Ground state of 5 logarithmic charges on the half-line x > −1 beside 2 fixed charges

5 classical unit charges move on the half-line x > −1, with the pair energy −ln|x − x′|. Each also has the energy U(x) = x − 5 ln|x + 1| − (3/2) ln|x|, from a uniform field, a charge 5 fixed at −1 and a charge 3/2 fixed at 0. Find the lowest energy E₀, and how many charges lie on each side of 0.

Bounds, including the cost of any other n, are rounded outwards (lower ones down, upper ones up). Gaps come from the printed bounds.

With the order fixed, and the number n of charges left of 0, every term is convex, so the energy lies above its tangent plane and a stationary point is that sector's minimum. Following Stieltjes, let y = Π(x − x_i). The force on x_i from the other mobile charges is y″/(2y′), and must equal U′ = 1 − 5/(x + 1) − (3/2)/x. So (x² + x)y″ + (−2x² + 11x + 3)y′ vanishes at all 5 zeros of y, and is a multiple of y. The leading power fixes the factor as −10x + λ, with λ still free.

Moving −10xy to the left leaves a tridiagonal eigenvalue problem for λ:
1 ↦ 10x
x ↦ 8x² + 11x + 3
x² ↦ 6x³ + 24x² + 8x
x³ ↦ 4x⁴ + 39x³ + 15x²
x⁴ ↦ 2x⁵ + 56x⁴ + 24x³
x⁵ ↦ 75x⁵ + 35x⁴
The leading minors of λ minus this matrix, by the three-term recursion, are
λ
λ² − 11λ − 30
λ³ − 35λ² + 170λ + 720
λ⁴ − 74λ³ + 1445λ² − 4920λ − 25380
λ⁵ − 130λ⁴ + 5493λ³ − 82480λ² + 233820λ + 1352160
λ⁶ − 205λ⁵ + 15173λ⁴ − 489275λ³ + 6318670λ² − 15839940λ − 99635400

The last has 6 real roots. Each gives a y with a different n, as isolating its zeros in interval arithmetic shows, so every sector is covered. Σx and E use the unrounded zeros.
λ | Σx | zeros | n | E, at least
−2.705 | 38.853 | 2.645, 4.667, 7.092, 10.143, 14.305 | 0 | −42.648126
8.946 | 33.027 | −0.279, 3.823, 6.362, 9.464, 13.657 | 1 | −36.2314
23.02 | 25.99 | −0.43, −0.174, 5.274, 8.528, 12.793 | 2 | −25.6823
39.36 | 17.82 | −0.536, −0.306, −0.122, 7.158, 11.626 | 3 | −10.7319
57.874 | 8.563 | −0.615, −0.412, −0.232, −0.091, 9.912 | 4 | 8.9452
78.506 | −1.753 | −0.675, −0.496, −0.328, −0.182, −0.071 | 5 | 33.7594
Each sector attains its E, so −42.648126 ≤ E₀ ≤ −42.648125, with n = 0. Any other n costs at least 6.4 more. For n = 0, y ≈ x⁵ − 38.85x⁴ + 561.5x³ − 3747x² + 11456x − 12704.

Cluster bounds, for comparison. Averaging over all subsets of m charges, E is 20/(m(m − 1)) times the mean energy of a subset in the weaker field tU, with t = (m − 1)/4. The same equation gives a subset's minimum. The last column is the gap per pair, relative to the unit coupling.
m | t | best positions | minimum | factor | lower bound | gap
2 | 1/4 | 3.651, 11.886 | −4.75456 | 10 | −47.546 | 49%
3 | 1/2 | 3.104, 7.088, 13.117 | −13.45131 | 10/3 | −44.838 | 22%
4 | 3/4 | 2.822, 5.486, 8.947, 13.826 | −26.09476 | 5/3 | −43.492 | 8.4%